Two-sided bounds on the three lowest triplet M = 1 levels of charges −1, −1, +3 with masses 1, 1, ∞ in a plane

Particles 1, 2 and 3 have charges −1, −1, +3 and masses 1, 1, ∞, and move in a continuous plane, with 1/r potentials. The first two are identical, with spin ½. With ħ = 1,
H = p₁²/2 + p₂²/2 − 3/r₁ − 3/r₂ + 1/r₁₂,
where r₁ and r₂ are measured from particle 3.
The triplet M = 1 sector has angular momentum 1 and antisymmetry in the positions of 1 and 2. Its continuum starts at E∞ = −18, the 1s energy of the pair (1, 3). Enclose its lowest levels E₁ ≤ E₂ ≤ E₃, relative to the binding energies Bₖ = E∞ − Eₖ.

Bounds and the final ranges are rounded outwards (lower ends down, upper ends up). Gaps, shortfalls and percentages in the text come from the printed numbers, unless stated otherwise.

Dropping the repulsion. Removing the positive term 1/r₁₂ lowers every level and leaves the hydrogenic energies −4.5/(n₁ − ½)² − 4.5/(n₂ − ½)², of which those with both particles above 1s lie in the continuum. So E₁ ≥ −20.0000 (1s2p), E₂ ≥ −18.7200 (1s3p), E₃ ≥ −18.3674 (1s4p) and E₄ ≥ −18.2223 (1s5p). These products are antisymmetrized. The radial functions begin 1s ∝ exp(−6r), 2p ∝ r exp(−2r), 3p ∝ r(1 − 0.8r) exp(−1.2r), 4p ∝ r(1 − (8/7)r + 0.245r²) exp(−(6/7)r) and 5p ∝ r(1 − (4/3)r + (4/9)r² − 0.0395r³) exp(−(2/3)r).

Bazley's projection. Part of the repulsion can be put back: summed over the lowest j of these states, Cauchy–Schwarz gives 1/r₁₂ ≥ Σ |m⟩(D⁻¹)ₘₙ⟨n| with Dₘₙ = ⟨m|r₁₂|n⟩. For 1s2p, 1s3p, 1s4p and 1s5p,
D ≈ [1.03, −0.360, −0.154, −0.0931; −0.360, 3.01, −0.909, −0.379; −0.154, −0.909, 6.00, −1.67; −0.0931, −0.379, −1.67, 10.0],
D⁻¹ ≈ [1.03, 0.143, 0.0549, 0.0242; 0.143, 0.373, 0.0676, 0.0268; 0.0549, 0.0676, 0.188, 0.0345; 0.0242, 0.0268, 0.0345, 0.107],
whose diagonal keeps 80%, 80%, 78% and 73% of their mean repulsions 1.28, 0.467, 0.240 and 0.146. Adding such a matrix, unrounded, to the j energies and diagonalizing gives the bounds below, for some of the j tried. States left out keep their energies, and are named in brackets where they set a bound.
j | up to | E₁ ≥ | E₂ ≥ | E₃ ≥ | E₄ ≥
1 | 1s2p | −19.0251 | −18.7200 (1s3p) | −18.3674 (1s4p) | −18.2223 (1s5p)
2 | 1s3p | −19.0057 | −18.3674 (1s4p) | −18.3494 | −18.2223 (1s5p)
3 | 1s4p | −19.0004 | −18.3519 | −18.2223 (1s5p) | −18.1611
4 | 1s5p | −18.9981 | −18.3507 | −18.1754 | −18.1488 (1s6p)
5 | 1s6p | −18.9970 | −18.3501 | −18.1753 | −18.1066 (1s7p)
6 | 1s7p | −18.9962 | −18.3497 | −18.1752 | −18.1045
9 | 1s10p | −18.9953 | −18.3492 | −18.1750 | −18.1045

Temple and Lehmann. Take the bound on E₄ as ρ = −18.1045. No level lies between E₃ and ρ, so (H − E₃)(H + 18.1045) ≥ 0. Any ψ with ⟨H⟩ < −18.1045 and variance σ² then gives E₃ ≥ ⟨H⟩ − σ²/(−18.1045 − ⟨H⟩). Temple's bound uses the third Rayleigh–Ritz function, and Lehmann's the function that maximizes the right-hand side, among
ψ = [w₂P(Ω) + w₁P(Ω − 2)] exp(−6r₁ − 0.44r₂) + w₂P(Ω − 2) exp(−6.9r₁ − 6.9r₂) − (1 ↔ 2),
where wⱼ = xⱼ + iyⱼ, and each P(n) is a polynomial of degree n in r₁, r₂, r₁₂ (absent for n < 0). In a plane 1/r isn't square-integrable, so ‖Hψ‖ is finite only if the poles cancel. P is therefore restricted so that each term has the logarithmic slopes −6 in r₁, −6 in r₂ and 1 in r₁₂ at every contact where it doesn't vanish. The last is only a convenience, skipped for equal exponents, since the exchange term puts a node at r₁₂ = 0. The first that qualifies is, to three digits,
w₂(1 + r₁₂) exp(−6r₁ − 0.44r₂) − (1 ↔ 2).
For φ = w₂ exp(−6r₁ − 0.44r₂), with θᵢ the angle at particle i,
Hφ/φ ≈ −18.0968 − 2.34/r₂ + 1/r₁₂,
[H, r₁₂]φ/φ ≈ −2/r₁₂ + 6 cos θ₁ + 0.44 cos θ₂ + w₁/(w₂r₁₂),
so a factor 1 + r₁₂ cancels φ's pole at r₁₂ = 0. In ψ the exchange term adds a node there, which changes that factor to 1 + (1/3)r₁₂. The table gives the Ritz upper bound, that function's variance, the two lower bounds, and the gap from Lehmann to Ritz.
Ω | terms | Ritz | σ² | Temple | Lehmann | gap/B₃ | seconds
2 | 5 | −16.79 | 56.0 | – | – | – | 0.4
3 | 15 | −18.124 | 0.380 | −38 | −18.186 | 0.38 | 0.6
4 | 37 | −18.143 | 0.799 | −39 | −18.178 | 0.21 | 0.9
5 | 73 | −18.155 | 0.592 | −30 | −18.176 | 0.13 | 1
6 | 126 | −18.161 | 0.253 | −22.7 | −18.175 | 0.085 | 3
7 | 199 | −18.1637 | 0.0845 | −19.6 | −18.175 | 0.069 | 6
8 | 295 | −18.1644 | 0.0228 | −18.55 | −18.1719 | 0.046 | 10
Up to Ω = 2 the Ritz value exceeds −18.1045, so no lower bound is given. Interval arithmetic certifies −18.1719 ≤ E₃ ≤ −18.1644, and the upper bound gives the scale B₃ ≈ 0.1644.

Lehmann's bound on E₃ at Ω = 6, with other proved values of ρ, each rounded down, and its shortfall from the upper bound −18.1644:
level that ρ bounds, and how | ρ | E₃ ≥ | shortfall/B₃
E₄, Bazley, j = 3 | −18.1611 | −18.32 | 0.95
E₄, as above | −18.1045 | −18.175 | 0.064

Level 2. The lower bound on E₃, rounded down, now serves as ρ = −18.172, with
ψ = [w₂P(Ω) + w₁P(Ω − 2)] exp(−6r₁ − 1.4r₂) + w₂P(Ω − 2) exp(−6.9r₁ − 6.9r₂) − (1 ↔ 2). Its first term has Hφ/φ ≈ −18.98 − 0.9/r₂ + 1/r₁₂.
Ω | terms | Ritz | σ² | Temple | Lehmann | gap/B₂ | seconds
2 | 5 | −18.24 | 1.139 | −35 | −19.04 | 2.5 | 0.1
3 | 15 | −18.305 | 0.397 | −21.3 | −18.66 | 1.1 | 0.3
4 | 37 | −18.321 | 0.0241 | −18.49 | −18.381 | 0.19 | 0.4
5 | 73 | −18.3234 | 0.0110 | −18.397 | −18.3312 | 0.024 | 0.8
6 | 126 | −18.32379 | 5.13e-4 | −18.3272 | −18.32419 | 0.0012 | 2
7 | 199 | −18.323820 | 1.25e-4 | −18.32465 | −18.323858 | 1.2e-4 | 4
8 | 295 | −18.3238241 | 7.71e-6 | −18.323875 | −18.3238286 | 1.4e-5 | 8
So −18.3238286 ≤ E₂ ≤ −18.3238241, and the upper bound gives the scale B₂ ≈ 0.3238.

Uncertified moments of three trial functions for E₂:
function | Ritz, Ω = 3 | Lehmann, Ω = 3 | Ritz, Ω = 8
⟨r₁⟩ = ⟨r₂⟩ | 2.005 | 2.028 | 2.304
⟨r₁₂⟩ | 3.847 | 3.893 | 4.446
⟨1/r₁₂⟩ | 0.3651 | 0.2818 | 0.3224

Level 1. The lower bound on E₂, rounded down, now serves as ρ = −18.324, with
ψ = [w₂P(Ω) + w₁P(Ω − 2)] exp(−6r₁ − 2.3r₂) + w₂P(Ω − 2) exp(−6.9r₁ − 6.9r₂) − (1 ↔ 2). Its first term has Hφ/φ ≈ −20.645 + 0.45/r₂ + 1/r₁₂.
Ω | terms | Ritz | σ² | Temple | Lehmann | gap/B₁ | seconds
1 | 1 | −18.686 | 5.12 | −33 | −33 | 16 | 0.04
2 | 5 | −18.876 | 0.634 | −20.1 | −19.71 | 0.92 | 0.07
3 | 15 | −18.903 | 0.0751 | −19.04 | −18.999 | 0.11 | 0.2
4 | 37 | −18.9043 | 0.0116 | −18.925 | −18.9124 | 0.0090 | 0.3
5 | 73 | −18.90451 | 3.79e-4 | −18.90517 | −18.90488 | 4.1e-4 | 0.6
6 | 126 | −18.904516 | 5.31e-5 | −18.904608 | −18.904551 | 3.9e-5 | 2
7 | 199 | −18.9045166 | 6.80e-6 | −18.904529 | −18.9045234 | 7.5e-6 | 4
8 | 295 | −18.90451667 | 2.30e-6 | −18.9045207 | −18.9045190 | 2.6e-6 | 9
So −18.9045190 ≤ E₁ ≤ −18.90451667, and the upper bound gives the scale B₁ ≈ 0.9045.

Where the slack in E₁ is. By quadrature, each range of the larger distance holds these shares of the Ritz function's probability and variance:
max(r₁, r₂) | probability at Ω = 6 | σ² at Ω = 3 | σ² at Ω = 6
below 0.04 | < 0.1% | 1.8% | 2.5%
0.04 to 0.2 | 0.2% | 22.9% | 39.3%
0.2 to 1 | 29.5% | 60.2% | 46.6%
1 to 4 | 69.8% | 14.5% | 9.7%
above 4 | 0.5% | 0.6% | 1.9%

Bazley's slack. At j = 9, with an eigenvector of about 0.974 1s2p − 0.22 1s3p − 0.052 1s4p − 0.025 1s5p + …, the bound E₁ ≥ −18.9953 falls short of the best upper bound by 0.10 B₁. By the unrounded bounds, adding the single state 2s2p recovers 2.3% of the shortfall, 2s3p 0.20% and 2p3s 0.037%. These gains needn't add, and these states together recover 2.8%.

What follows. Far out, the outer particle feels −2/r, so B = 2/ν² defines an effective quantum number ν. The last 3 columns show how far each lower bound falls short of the best upper one, divided by that level's scale.
k | Bₖ | ν | no repulsion | Bazley | Lehmann
1 | 0.90451667 to 0.90451900 | 1.486 to 1.487 | 1.2 | 0.10 | 2.6e-6
2 | 0.3238241 to 0.3238286 | 2.485 to 2.486 | 1.2 | 0.078 | 1.4e-5
3 | 0.1644 to 0.1719 | 3.41 to 3.49 | 1.2 | 0.064 | 0.046